The best order of 5 unequal line charges in a linear harmonic trap

5 classical particles move on the x axis: 2 of kind A (charge q = 1, trap energy 0.5x²), 1 of kind B (charge q = 1, trap energy 2x²), 1 of kind C (charge q = 4, trap energy x²) and 1 of kind D (charge q = 4, trap energy 1.5x²). A pair at distance r adds −qq′ ln r. Find the order in the ground state, and enclose its energy E₀.

Bounds, including the cost of other orders, are rounded outwards (lower ones down, upper ones up), and the closest rival's energy down and its slack up. Percentages come from the printed bounds.

Clusters first. Write each trap energy as kx²/2. The k total 11, so Lagrange's identity bounds the trap energy below by Σ_pairs kk′r²/22, and each pair can be minimized alone.
pair | number | energy | best r | minimum
AA | 1 | (1/22)r² − ln r | 3.317 | −0.6989
AB | 2 | (2/11)r² − ln r | 1.658 | −0.0058
AC | 2 | (1/11)r² − 4 ln r | 4.69 | −4.1821
AD | 2 | (3/22)r² − 4 ln r | 3.83 | −3.3712
BC | 1 | (4/11)r² − 4 ln r | 2.345 | −1.4095
BD | 1 | (6/11)r² − 4 ln r | 1.915 | −0.5986
CD | 1 | (3/11)r² − 16 ln r | 5.416 | −19.0298
So E₀ ≥ −36.86. The sum of a triple's three such pair energies has the minimum (certified as below) ABA −0.711 (×1), AAC −8.514 (×1), AAD −6.748 (×1), ABC −5.548 (×2), ABD −3.967 (×2), CAD −25.622 (×2), CBD −20.718 (×1). Each pair lies in 3 triples, and dividing the total by 3 gives E₀ ≥ −35.66. The 5 clusters of 4, divided by 3, give −33.76.

In a fixed order each pair energy is convex in x′ − x, so it lies above its tangent at trial positions, a constant force qq′/r. The particles then decouple. With G the net force on one from the others, minimizing kx²/2 − Gx gives E ≥ E_trial − Σ (kx − G)²/(2k) for that whole order. Take CABAD at −3.3, −1, −0.1, 0.7, 2.5. For each later particle, a row gives the distance, the pair energy and the force on that particle.
C₁ | 2.3, −3.3316, 1.739 | 3.2, −4.6526, 1.25 | 4, −5.5452, 1 | 5.8, −28.1257, 2.759
A₂ | 0.9, 0.1054, 1.111 | 1.7, −0.5306, 0.588 | 3.5, −5.0111, 1.143
B₃ | 0.8, 0.2231, 1.25 | 2.6, −3.822, 1.538
A₄ | 1.8, −2.3511, 2.222
particle | G | kx | slack
C₁ | −6.748 | −6.6 | 0.0055
A₂ | −1.103 | −1 | 0.0053
B₃ | −0.427 | −0.4 | 9.1×10⁻⁵
A₄ | 0.616 | 0.7 | 0.0035
D₅ | 7.662 | 7.5 | 0.0044
The rows' pair energies sum to −41.6551 − 5.4363 − 3.5989 − 2.3511, and the trap adds 21.0300. The minimum for CABAD is therefore in [−32.031, −32.011].

trial for CABAD | lower | upper | gap/(Σ_pairs qq′)
equal spacing 1.5 from −3.3, matched to the equilibrium | −36.1 | −30.2 | 14%
equilibrium rounded to 0.1 | −32.031 | −32.011 | 0.047%
equilibrium rounded to 0.01 | −32.02012 | −32.02000 | 0.00028%
equilibrium rounded to 0.001 | −32.0200721 | −32.0200703 | 4.2×10⁻⁶%
Here Σ_pairs qq′ = 43. Measured from the final upper bound, the cluster bounds leave 11%, 8.5% and 4.0%.

The closest rival, CAABD, taken at −3.4, −1.2, −0.4, 0.3, 2.4, has the unbalanced forces −0.191, −0.01, 0.126, 0.072, 0.003, so it can't go below its energy less its slack, −31.763 − 0.018 = −31.781. Certifying all 30 orders (up to reflection) at their equilibria, in interval arithmetic, took 0.04 s. The table has the lowest 14 and the highest two.
rank | order | spacings | E, at least
1 | CABAD | 2.30, 0.93, 0.79, 1.84 | −32.0200711
2 | CAABD | 2.24, 0.83, 0.69, 2.09 | −31.770
3 | CBAAD | 2.68, 0.59, 0.76, 1.79 | −31.166
4 | ADBAC | 1.77, 1.70, 0.96, 2.32 | −30.93
5 | ADABC | 1.74, 1.64, 0.62, 2.71 | −30.08
6 | AADBC | 0.96, 1.60, 1.39, 2.78 | −29.47
7 | ACBAD | 1.57, 2.02, 0.82, 1.86 | −28.32
8 | AABDC | 1.03, 1.32, 1.17, 3.21 | −28.13
9 | ACABD | 1.54, 1.87, 0.71, 2.12 | −28.04
10 | ACBDA | 1.56, 2.06, 1.75, 1.76 | −27.17
11 | ABDAC | 1.71, 0.94, 1.62, 2.29 | −26.02
12 | AACBD | 0.93, 1.48, 1.56, 2.18 | −25.91
13 | ABADC | 1.64, 0.40, 1.34, 3.18 | −25.50
14 | AABCD | 1.02, 1.33, 1.10, 2.65 | −23.05
29 | AADCB | 0.93, 1.54, 2.44, 0.67 | −16.15
30 | ADCAB | 1.67, 2.50, 1.11, 0.30 | −15.43
The first equilibrium's energy is at most −32.0200710. So −32.0200711 ≤ E₀ ≤ −32.0200710, and the ground state is CABAD. Any inequivalent order costs at least 0.25 more, about 0.58% of Σ_pairs qq′.